Slicing a valley into transverse oscillators

(a) A particle in two dimensions has H = −∇² + V with V = x⁴ + (3x² + 2)²y² (ħ²/2m = 1). E₀ is its lowest energy. Bound E₀ from below by solving for y at fixed x, and from above by a trial state.
(b) As in (a), with V = 4x⁴ + (3x² + 2)²y².

Bounds are rounded outwards (lower ones down, upper ones up). Gaps and percentages come from the rounded numbers as printed.

(a) At fixed x the y oscillator has energy at least 3x² + 2. So E₀ is at least the lowest level of a particle on the line, for which now V = x⁴ + 3x² + 2. Its ground state is even, so work on x > 0. For real W(x), integrating ‖ψ′ + Wψ‖² by parts gives H = A†A + U, with A = d/dx + W and U = V + W′ − W² (W(0) = 0 leaves no boundary term). As A†A ≥ 0, E₀ ≥ inf U, and a number lies under U if the difference can be written with no negative term.

With W = ax, U = x⁴ + (3 − a²)x² + a + 2, and inf U is largest near a = 1.88. For W = 9x/5,
  W′ = 9/5 and W² = 81x²/25
  U = x⁴ − 6x²/25 + 19/5
  U − 2366/625 = x⁴ − 6x²/25 + 9/625 = (x² − 3/25)² ≥ 0
so E₀ ≥ 2366/625 > 3.785.

With W = bx² + ax, U = (1 − b²)x⁴ − 2abx³ + (3 − a²)x² + 2bx + a + 2, and inf U is largest near a = 1.87 and b = 0.177. For W = x²/8 + 15x/8,
  W′ = x/4 + 15/8 and W² = x⁴/64 + 15x³/32 + 225x²/64
  U = 63x⁴/64 − 15x³/32 − 33x²/64 + x/4 + 31/8
  U − 77/20 = 63x⁴/64 − 15x³/32 − 33x²/64 + x/4 + 1/40 = x(x − 2/3)²(63x/64 + 27/32) + (5/32)(x − 2/5)² + x²/64 ≥ 0
so E₀ ≥ 77/20 = 3.85.

Upper bound, in the plane. Under ψ², let x and y be independent Gaussians with variances α and β, and means 0. The Gaussian has ⟨H⟩ = 1/(4α) + 1/(4β) + 3α² + β(27α² + 12α + 4), and α = 1/5 and β = 1/5 give E₀ ≤ 5/4 + 5/4 + 3/25 + 187/125 = 1029/250 = 4.116.

So 3.850 ≤ E₀ ≤ 4.116, a gap of 6.7% of the zero-point energy. Numerically (uncertified) E₀ ≈ 3.9863. On the same scale the lower bounds 3.785 and 3.850 miss it by 5.0% and 3.4%, and the upper by 3.3%. The problem on the line has its level near 3.9305, so slicing causes 41% of the best lower bound's miss.

(b) At fixed x the y oscillator has energy at least 3x² + 2. So E₀ is at least the lowest level of a particle on the line, for which now V = 4x⁴ + 3x² + 2.

With W = ax, U = 4x⁴ + (3 − a²)x² + a + 2, and inf U is largest near a = 2.20. For W = 2x,
  W′ = 2 and W² = 4x²
  U = 4x⁴ − x² + 4
  U − 63/16 = 4x⁴ − x² + 1/16 = 4(x² − 1/8)² ≥ 0
so E₀ ≥ 63/16 > 3.937.

With W = bx² + ax, U = (4 − b²)x⁴ − 2abx³ + (3 − a²)x² + 2bx + a + 2, and inf U is largest near a = 2.17 and b = 0.509. For W = x²/2 + 13x/6,
  W′ = x + 13/6 and W² = x⁴/4 + 13x³/6 + 169x²/36
  U = 15x⁴/4 − 13x³/6 − 61x²/36 + x + 25/6
  U − 25/6 = 15x⁴/4 − 13x³/6 − 61x²/36 + x = x(x − 2/3)²(15x/4 + 47/96) + (75/32)x(x − 26/45)² ≥ 0
so E₀ ≥ 25/6 > 4.166.

Upper bound, in the plane. The Gaussian has ⟨H⟩ = 1/(4α) + 1/(4β) + 12α² + β(27α² + 12α + 4), and α = 3/16 and β = 3/16 give E₀ ≤ 4/3 + 4/3 + 27/64 + 5529/4096 = 54539/12288 < 4.439.

So 4.166 ≤ E₀ ≤ 4.439, a gap of 6.3% of the zero-point energy. Numerically (uncertified) E₀ ≈ 4.3467. On the same scale the lower bounds 3.937 and 4.166 miss it by 9.4% and 4.2%, and the upper by 2.1%. The problem on the line has its level near 4.3014, so slicing causes 25% of the best lower bound's miss.